Ground-state bootstrap of a triangle of quartic oscillators with a tail

On the whole of ℝ⁴, with ħ = 1, H = ½(p_x² + p_y² + p_z² + p_w²) + V and
  V = (x² + y² + z² + w²) + (x⁴ + y⁴ + z⁴ + w⁴) + 2(xy + xz + yz + zw).
Bound the ground energy E₀ on both sides.

Bounds, including derived ones, are rounded outwards (lower ones down, upper ones up). Widths and growth factors come from the printed numbers, and keep two significant digits.

Expanded, V = x⁴ + y⁴ + z⁴ + w⁴ + x² + 2xy + 2xz + y² + 2yz + z² + 2zw + w². The ground state is invariant under (x, y, z, w) → (−x, −y, −z, −w) and (x, y) → (y, x). The partial derivatives of V are
  V_x = 4x³ + 2x + 2y + 2z
  V_y = 4y³ + 2x + 2y + 2z
  V_z = 4z³ + 2x + 2y + 2z + 2w
  V_w = 4w³ + 2z + 2w
Stationarity, ⟨[H, O]⟩ = 0, gives
  O = xp_x: ⟨p_x²⟩ = 4⟨x⁴⟩ + 2⟨x²⟩ + 2⟨xy⟩ + 2⟨xz⟩
  O = zp_z: ⟨p_z²⟩ = 4⟨z⁴⟩ + 2⟨xz⟩ + 2⟨yz⟩ + 2⟨z²⟩ + 2⟨zw⟩
  O = wp_w: ⟨p_w²⟩ = 4⟨w⁴⟩ + 2⟨zw⟩ + 2⟨w²⟩
  O = xp_z − zp_x: −4⟨x³z⟩ + 4⟨xz³⟩ + 2⟨x²⟩ + 2⟨xy⟩ + 2⟨xw⟩ − 2⟨yz⟩ − 2⟨z²⟩ = 0
  O = xp_w − wp_x: −4⟨x³w⟩ + 4⟨xw³⟩ + 2⟨xz⟩ − 2⟨yw⟩ − 2⟨zw⟩ = 0
  O = yp_z − zp_y: −4⟨y³z⟩ + 4⟨yz³⟩ + 2⟨xy⟩ − 2⟨xz⟩ + 2⟨y²⟩ + 2⟨yw⟩ − 2⟨z²⟩ = 0
So E₀ = ⟨ε⟩, with ε = 3x⁴ + 3y⁴ + 3z⁴ + 3w⁴ + 2x² + 4xy + 4xz + 2y² + 4yz + 2z² + 4zw + 2w².

Every state has ⟨O†O⟩ ≥ 0, and the ground state also has ⟨O†[H, O]⟩ ≥ 0, as O cannot lower its energy. For O = ∂_x + W, with a polynomial W, these are ⟨P⟩ ≥ 0 and ⟨N⟩ ≥ 0, where
  P = xV_x + W² − W_x, N = ½V_xx − 2WV_x + 0.5|∇W|², and likewise in the other variables.

From below:
  O = ∂_x + 1.7x + 0.5y + 0.5z − 0.1w: P₁ = 4x⁴ + 4.89x² + 3.7xy + 3.7xz − 0.34xw + 0.25y² + 0.5yz − 0.1yw + 0.25z² − 0.1zw + 0.01w² − 1.7
  O = ∂_y + 0.5x + 1.7y + 0.5z − 0.1w: P₂ = 4y⁴ + 0.25x² + 3.7xy + 0.5xz − 0.1xw + 4.89y² + 3.7yz − 0.34yw + 0.25z² − 0.1zw + 0.01w² − 1.7
  O = ∂_z + 0.5x + 0.5y + 1.7z + 0.6w: P₃ = 4z⁴ + 0.25x² + 0.5xy + 3.7xz + 0.6xw + 0.25y² + 3.7yz + 0.6yw + 4.89z² + 4.04zw + 0.36w² − 1.7
  O = ∂_w − 0.1x − 0.1y + 0.6z + 1.7w: P₄ = 4w⁴ + 0.01x² + 0.02xy − 0.12xz − 0.34xw + 0.01y² − 0.12yz − 0.34yw + 0.36z² + 4.04zw + 4.89w² − 1.7
  ε − 0.5P₁ − 0.5P₂ − 0.5P₃ − 0.5P₄ = x⁴ + y⁴ + z⁴ + w⁴ − 0.7x² + 0.04xy + 0.11xz + 0.09xw − 0.7y² + 0.11yz + 0.09yw − 0.875z² + 0.06zw − 0.635w² + 3.4
This is 2.72 plus a sum of squares, whose exact Gram matrix has size 11.
Hence E₀ ≥ 2.72.

From above:
  O = ∂_x + 2.9x: N₅ = −23.2x⁴ − 5.6x² − 11.6xy − 11.6xz + 5.205
  O = ∂_y + 2.9y: N₆ = −23.2y⁴ − 11.6xy − 5.6y² − 11.6yz + 5.205
  O = ∂_z + 3.1z: N₇ = −24.8z⁴ − 12.4xz − 12.4yz − 6.4z² − 12.4zw + 5.805
  O = ∂_w + 2.8w: N₈ = −22.4w⁴ − 11.2zw − 5.2w² + 4.92
  −ε − 0.17N₅ − 0.17N₆ − 0.16N₇ − 0.18N₈ = 0.944x⁴ + 0.944y⁴ + 0.968z⁴ + 1.032w⁴ − 1.048x² − 0.056xy − 0.044xz − 1.048y² − 0.044yz − 0.976z² − 1.064w² − 3.5841
This equals −4.8 + vᵀGv, where the positive pivots of G's Gaussian elimination show that it is a sum of squares:
  v = (w², z², yz, y², xz, xy, x², 1), G = [1.032, 0, 0, 0, 0, 0, 0, −0.532; 0, 0.968, 0, −0.03, 0, 0.024, −0.03, −0.488; 0, 0, 0.06, 0, −0.024, −0.017, 0.017, −0.022; 0, −0.03, 0, 0.944, 0.017, 0, −0.03, −0.524; 0, 0, −0.024, 0.017, 0.06, −0.017, 0, −0.022; 0, 0.024, −0.017, 0, −0.017, 0.06, 0, −0.028; 0, −0.03, 0.017, −0.03, 0, 0, 0.944, −0.524; −0.532, −0.488, −0.022, −0.524, −0.022, −0.028, −0.524, 1.2159], pivots ≈ 1.0, 0.97, 0.060, 0.94, 0.050, 0.043, 0.93, 0.034
Hence E₀ ≤ 4.8.

Give weight 1 to x, y, z and w and weight 2 to each momentum. Both conditions, for all O up to a total weight, and stationarity, for products of two such O, form a semidefinite program in the moments. Its least and greatest ⟨H⟩ bound E₀, and its duals are checked exactly. The width between the bounds is relative to the zero-point energy, E₀ − min V ≈ 3.66.

constraints | free moments | lower | upper | width | seconds
⟨V⟩ with position moments only | 29 | −0.1544 | none | — | 0.05
weight 2, without ⟨O†[H, O]⟩ ≥ 0 | 26 | 2.83 | none | — | 0.06
weight 2 (19 operators) | 26 | 2.83 | 4.57 | 0.48 | 0.1
weight 3 (55 operators) | 88 | 3.5017 | 3.571 | 0.019 | 0.9
weight 4 (140 operators) | 228 | 3.506861 | 3.50761 | 2.0×10⁻⁴ | 17

Trial states give E₀ ≤ 3.71 (Hartree product) and E₀ ≤ 3.506892 (15 oscillator states a variable). The bootstrap's upper bound passes the first at weight 3.

With constraints left out at weight 3, each bound's distance from the opposite end of the best interval, [3.506861, 3.506892], grows by the factor in brackets:

restriction | lower | upper
no O above weight 2 mixes variables | 3.494 (×2.5) | 3.597 (×1.4)
⟨O†O⟩ only without momenta | 1.64 (×360) | 4.34 (×13)
⟨O†[H, O]⟩ ≥ 0 only to weight 2, stationarity kept | 2.83 (×130) | 4.57 (×17)
no O of weight 3 acts on x or y | 3.19 (×61) | 4.05 (×8.5)
no O of weight 3 acts on z | 3.32 (×36) | 3.84 (×5.2)

The same constraints bound other means. The further columns are uncertified.

mean of | certified at weight 3 | a loose optimum at weight 2, without ⟨O†[H, O]⟩ ≥ 0 | Hartree product state
x² | [0.249, 0.262] | 0.3527 | 0.23
z² | [0.264, 0.287] | 0.43 | 0.23
w² | [0.244, 0.257] | 0.35 | 0.23
xy | [−0.048, −0.035] | −0.068 | 0 within 10⁻⁴
zw | [−0.074, −0.058] | −0.16 | 0 within 10⁻⁴
yw | [0.0123, 0.0205] | 0.052 | 0 within 10⁻⁴
x⁴ | [0.1810, 0.1896] | 0.1244 | 0.15
p_x² | [1.061, 1.085] | 0.85 | 1.08

The loose optimum has ⟨x⁴⟩/⟨x²⟩² = 1.00, as if |x| took a single value, while the true ratio is in [2.63, 3.06]. The covariance of x and y is in [−0.048, −0.035], so they are anticorrelated. The harmonic approximation min V + ½Σω, with min V ≈ −0.15437 and ω ≈ 0.9329, 1.3278, 2.1010, 2.9767, gives 3.51483, which is provably too high.